A lower bound worked in full for SiF₂⁺, (5e, 4o)

The model geometry is C2v, with these bond lengths in Å: each Si–F 1.56. Angle: F1–Si–F2 120°. H is the Coulomb Hamiltonian of 5 electrons in the 4 natural orbitals of a ²A₁ CASSCF/cc-pVDZ solution, with 13 inner orbitals (7 a₁, 1 b₁, 5 b₂) kept full.

Orbitals (C2v labels; main atomic weights; outer means beyond the valence shells):
1 (b₁): π(Si–F); F 2p 89%, Si 3p 10%
2 (a₂): nonbonding π; F 2p 99%
3 (a₁): on Si; Si 3s 56%, Si 3p 32%
4 (b₁): partly outer F p

With E_pq = Σ_σ a†_pσ a_qσ, and leaving out the constant energy of the nuclei and inner orbitals, H = Σ h_pq E_pq + ½ Σ (pq|rs)(E_pq E_rs − δ_qr E_ps). The integrals below, rounded to whole millihartrees (mEh), define this finite model, whose lower bounds say nothing about the continuum. Those not related to them by permutation symmetry are zero.
h₁₁ = −2482, h₂₂ = −2488, h₃₃ = −1920, h₄₄ = −1473, h₁₄ = −227
(11|11) = 499, (22|22) = 533, (33|33) = 483, (44|44) = 419, (11|22) = 515, (11|33) = 289, (11|44) = 436, (22|33) = 285, (22|44) = 443, (33|44) = 313
(12|12) = 314, (13|13) = 6, (14|14) = 93, (23|23) = 3, (24|24) = 100, (34|34) = 19
(11|14) = 113, (12|24) = 146, (13|34) = −6, (14|22) = 127, (14|33) = −4, (14|44) = 71

Enclose its lowest doublet energy E by a trial state and a certificate short enough to check.

Energy bounds are rounded outwards (lower ones down, upper ones up), and floors on eigenvalues and the certificate's constant are rounded down. Gaps come from the printed energies.

The determinant Φ with occupations |2210⟩ has E₀ = 2h₁₁ + 2h₂₂ + h₃₃ + (11|11) + (22|22) + 4(11|22) + 2(11|33) + 2(22|33) − 2(12|12) − (13|13) − (23|23) = −8257. These orthogonal functions have its spin:
E₄₂²Φ/2, with coupling to Φ (24|24) = 100, lies −2h₂₂ + 2h₄₄ − (22|22) + (44|44) − 4(11|22) + 4(11|44) − 2(22|33) + 2(33|44) + 2(12|12) − 2(14|14) + (23|23) − (34|34) = 2082 above it
E₄₁²Φ/2, with coupling to Φ (14|14) = 93, lies −2h₁₁ + 2h₄₄ − (11|11) + (44|44) − 4(11|22) − 2(11|33) + 4(22|44) + 2(33|44) + 2(12|12) + (13|13) − 2(24|24) − (34|34) = 2113 above it
On Φ and these, H − E₀ has the lower triangle [0; 100, 2082; 93, 314, 2113]. The coefficients 1, −0.04, −0.04 give E ≤ −8257 − 7.7232/1.0032 ≤ −8264.69. Full CI, which is numerically exact, gives E ≤ −8264.779, so the correlation energy E₀ − E is 7.779 mEh.

On 5 electrons, H is a sum over pairs of K = (h + h′)/4 + v, where h and h′ act on the pair's two electrons and v is their repulsion. A doublet has on average 4 singlet and 6 triplet pairs. Each costs at least K's lowest eigenvalue for its spin (the D condition). The normalized pair 11 has 2×(−2482)/4 + 499 = −742.0, and 12 has (−2482 − 2488)/4 + 515 ± 314. Here are K's blocks, as rounded lower triangles, each with a floor on its eigenvalues that was proved by exact elimination.
Singlet 11, 14, 22, 33, 44: [−742.0; 79.5, −459.8; 314.0, 206.5, −711.0; 6.0, −8.5, 3.0, −477.0; 93.0, 20.2, 100.0, 19.0, −317.5] ≥ −1054.5
Singlet 12, 24: [−413.5; 216.3, −447.3] ≥ −647.4
Singlet 13, 34: [−805.5; −66.8, −516.3] ≥ −820.2
Singlet 23: −814.0
Triplet 12, 24: [−1041.5; 75.8, −647.3] ≥ −1055.6
Triplet 13, 34: [−817.5; 54.8, −554.3] ≥ −828.5
Triplet 14: at least −645.8
Triplet 23: −820.0
So E ≥ −4×1054.5 − 6×1055.6 = −10551.6, a gap of 29397% of the correlation energy.

Holes give the Q condition. The full shell has the Fock elements F₁₁ = −2482 + 499 + 2×515 − 314 + 2×289 − 6 + 2×436 − 93 = 84, F₂₂ = −2488 + 533 + 2×515 − 314 + 2×285 − 3 + 2×443 − 100 = 114, F₃₃ = −1920 + 483 + 2×289 − 6 + 2×285 − 3 + 2×313 − 19 = 309, F₄₄ = −1473 + 419 + 2×436 − 93 + 2×443 − 100 + 2×313 − 19 = 1118 and F₁₄ = 63, and the energy tr(h + F) = −6738. Its 3 holes have −F for h and the same repulsion, and form 1.5 singlet and 1.5 triplet pairs.
Singlet 11, 14, 22, 33, 44: [415.0; 115.3, −72.0; 314.0, 206.5, 419.0; 6.0, −8.5, 3.0, 174.0; 93.0, 55.9, 100.0, 19.0, −699.0] ≥ −714.3
Singlet 12, 24: [730.0; 241.5, −73.0] ≥ −140.1
Singlet 13, 34: [98.5; −41.5, −381.5] ≥ −385.1
Singlet 23: 76.5
Triplet 12, 24: [102.0; 50.5, −273.0] ≥ −279.7
Triplet 13, 34: [86.5; 29.5, −419.5] ≥ −421.3
Triplet 14: −258.0
Triplet 23: 70.5
So E ≥ −6738 − 1.5×714.3 − 1.5×421.3 = −8441.4, a gap of 2270%.

Subtracting squares first does better. Let γ_pq = ⟨E_pq⟩ and Γ_pq,rs = Σ_στ ⟨a†_pσ a†_qτ a_sτ a_rσ⟩ = Γ_qp,sr = Γ_rs,pq in a real state, so that ⟨H⟩ = Σ h_pq γ_pq + ½ Σ (pr|qs) Γ_pq,rs. ‖B‖² is ⟨B†B⟩ summed over any spin components, P†_pq = a†_p↑a†_q↓ + a†_q↑a†_p↓ (one term if p = q), and σ_pq = a†_p σ a_q with Pauli's matrices.
s₁ = ‖P†₁₂ + 0.84P†₂₄‖² = 3.4112 − γ₁₁ − 1.7056γ₂₂ − 0.7056γ₄₄ − 1.68γ₁₄ + Γ₁₂,₁₂ + Γ₁₂,₂₁ + 0.7056Γ₂₄,₂₄ + 0.7056Γ₂₄,₄₂ + 1.68Γ₁₂,₂₄ + 1.68Γ₁₂,₄₂
s₂ = ‖P†₂₂ + 0.71P†₁₁ + 0.07P†₄₄‖² = 1.509 − 0.5041γ₁₁ − γ₂₂ − 0.0049γ₄₄ + 0.25205Γ₁₁,₁₁ + 0.5Γ₂₂,₂₂ + 0.00245Γ₄₄,₄₄ + 0.71Γ₁₁,₂₂ + 0.0497Γ₁₁,₄₄ + 0.07Γ₂₂,₄₄
s₃ = ‖P†₁₄ + 0.98P†₂₂ + 0.04P†₄₄‖² = 2.962 − γ₁₁ − 0.9604γ₂₂ − 1.0016γ₄₄ − 0.08γ₁₄ + Γ₁₄,₁₄ + Γ₁₄,₄₁ + 0.4802Γ₂₂,₂₂ + 0.0008Γ₄₄,₄₄ + 1.96Γ₁₄,₂₂ + 0.08Γ₁₄,₄₄ + 0.0392Γ₂₂,₄₄
s₄ = ‖σ₂₂ − 0.44σ₁₁‖² = 0.5808γ₁₁ + 3γ₂₂ − 0.5808Γ₁₁,₁₁ + 0.88Γ₁₂,₁₂ + 1.76Γ₁₂,₂₁ − 3Γ₂₂,₂₂
s₅ = ‖σ₁₄ + 0.05σ₃₃ − 0.04σ₄₁‖² = 0.0048γ₁₁ + 0.0075γ₃₃ + 3γ₄₄ − 2.0032Γ₁₄,₁₄ − 1.0016Γ₁₄,₄₁ − 0.0075Γ₃₃,₃₃ + 0.24Γ₁₁,₄₄ − 0.192Γ₁₃,₃₄ − 0.096Γ₁₃,₄₃
s₆ = ‖P†₁₄ + 0.7P†₁₁ + 0.02P†₄₄‖² = 2.4904 − 1.49γ₁₁ − 1.0004γ₄₄ − 1.44γ₁₄ + 0.245Γ₁₁,₁₁ + Γ₁₄,₁₄ + Γ₁₄,₄₁ + 0.0002Γ₄₄,₄₄ + 1.4Γ₁₁,₁₄ + 0.014Γ₁₁,₄₄ + 0.04Γ₁₄,₄₄
s₇ = ‖P†₃₃ + 0.03P†₁₁‖² = 1.0009 − 0.0009γ₁₁ − γ₃₃ + 0.00045Γ₁₁,₁₁ + 0.5Γ₃₃,₃₃ + 0.03Γ₁₁,₃₃
s₈ = ‖E₂₁ + 0.36E₂₄‖² = γ₁₁ + 0.1296γ₄₄ + 0.72γ₁₄ + Γ₁₂,₂₁ + 0.1296Γ₂₄,₄₂ + 0.72Γ₁₂,₂₄
s₉ = ‖σ₄₄ + 0.19σ₁₁‖² = 0.1083γ₁₁ + 3γ₄₄ − 0.1083Γ₁₁,₁₁ − 0.38Γ₁₄,₁₄ − 0.76Γ₁₄,₄₁ − 3Γ₄₄,₄₄
s₁₀ = ‖P†₁₃‖² = 2 − γ₁₁ − γ₃₃ + Γ₁₃,₁₃ + Γ₁₃,₃₁

In ⟨H⟩ − 151.2s₁ − 439s₂ − 147s₃ − 60.7s₄ − 57s₅ − 158s₆ − 184s₇ − 53s₈ − 212.3s₉ − 3.3s₁₀, these coefficients change:
constant: −3.4112×151.2 − 1.509×439 − 2.962×147 − 2.4904×158 − 1.0009×184 − 2×3.3 ≥ −2197.89
γ₁₁: −2482 + 151.2 + 0.5041×439 + 147 − 0.5808×60.7 − 0.0048×57 + 1.49×158 + 0.0009×184 − 53 − 0.1083×212.3 + 3.3 ≈ −1835.13
γ₂₂: −2488 + 1.7056×151.2 + 439 + 0.9604×147 − 3×60.7 ≈ −1832.03
γ₃₃: −1920 − 0.0075×57 + 184 + 3.3 ≈ −1733.13
γ₄₄: −1473 + 0.7056×151.2 + 0.0049×439 + 1.0016×147 − 3×57 + 1.0004×158 − 0.1296×53 − 3×212.3 ≈ −1873.63
γ₁₄: −454 + 1.68×151.2 + 0.08×147 + 1.44×158 − 0.72×53 ≈ 1.14
Γ₁₁,₁₁: 249.5 − 0.25205×439 + 0.5808×60.7 − 0.245×158 − 0.00045×184 + 0.1083×212.3 ≈ 158.3
Γ₁₂,₁₂: 515 − 151.2 − 0.88×60.7 ≈ 310.38
Γ₁₂,₂₁: 314 − 151.2 − 1.76×60.7 − 53 ≈ 2.97
Γ₁₃,₁₃: 289 − 3.3 = 285.7
Γ₁₃,₃₁: 6 − 3.3 = 2.7
Γ₁₄,₁₄: 436 − 147 + 2.0032×57 − 158 + 0.38×212.3 ≈ 325.86
Γ₁₄,₄₁: 93 − 147 + 1.0016×57 − 158 + 0.76×212.3 ≈ 6.44
Γ₂₂,₂₂: 266.5 − 0.5×439 − 0.4802×147 + 3×60.7 ≈ 158.51
Γ₂₄,₂₄: 443 − 0.7056×151.2 ≈ 336.31
Γ₂₄,₄₂: 100 − 0.7056×151.2 − 0.1296×53 ≈ −13.56
Γ₃₃,₃₃: 241.5 + 0.0075×57 − 0.5×184 ≈ 149.93
Γ₄₄,₄₄: 209.5 − 0.00245×439 − 0.0008×147 − 0.0002×158 + 3×212.3 ≈ 845.18
Γ₁₁,₁₄: 226 − 1.4×158 = 4.8
Γ₁₁,₂₂: 314 − 0.71×439 = 2.31
Γ₁₁,₃₃: 6 − 0.03×184 = 0.48
Γ₁₁,₄₄: 93 − 0.0497×439 − 0.24×57 − 0.014×158 ≈ 55.29
Γ₁₂,₂₄: 292 − 1.68×151.2 − 0.72×53 ≈ −0.18
Γ₁₂,₄₂: 254 − 1.68×151.2 ≈ −0.02
Γ₁₃,₃₄: −12 + 0.192×57 ≈ −1.06
Γ₁₃,₄₃: −8 + 0.096×57 ≈ −2.53
Γ₁₄,₂₂: 292 − 1.96×147 = 3.88
Γ₁₄,₄₄: 142 − 0.08×147 − 0.04×158 = 123.92
Γ₂₂,₄₄: 100 − 0.07×439 − 0.0392×147 ≈ 63.51
Sharing each, unrounded, among its equal moments gives new integrals, and a new K.
Singlet 11, 14, 22, 33, 44: [−600.96; 3.59, −594.90; 2.31, 2.74, −599.00; 0.48, −8.49, 3.00, −566.71; 55.29, 87.83, 63.51, 19.00, 753.53] ≥ −603.68
Singlet 12, 24: [−603.44; 0.05, −603.66] ≥ −603.68
Singlet 13, 34: [−603.67; −1.65, −569.69] ≥ −603.75
Singlet 23: at least −603.30
Triplet 12, 24: [−609.38; −0.22, −576.55] ≥ −609.39
Triplet 13, 34: [−609.07; 0.59, −607.69] ≥ −609.29
Triplet 14: at least −607.78
Triplet 23: at least −609.30
So E ≥ −2197.89 − 4×603.75 − 6×609.39 = −8269.23, a gap of 57%, and with the short trial state −8269.23 ≤ E ≤ −8264.69.

What each square buys, with the weights optimized afresh each time:
square | E ≥ with those up to it | E ≥ with all but it
s₁ | −9583 | −8526
s₂ | −8875 | −8952
s₃ | −8778 | −8412.0
s₄ | −8735 | −8730
s₅ | −8576 | −8408.9
s₆ | −8362.1 | −8542
s₇ | −8324.7 | −8362.1
s₈ | −8316.4 | −8322.8
s₉ | −8271.3 | −8315.3
s₁₀ | −8267.2 | −8271.3

A semidefinite program over all squares of aa, a†a† and a†a (DQG) certifies −8265.040 (a gap of 3.4%, in 0.02 s). Adding T1 and T2′, the sums of two squares of cubic operators whose three-electron terms cancel, gives −8264.780 (exact but for rounding).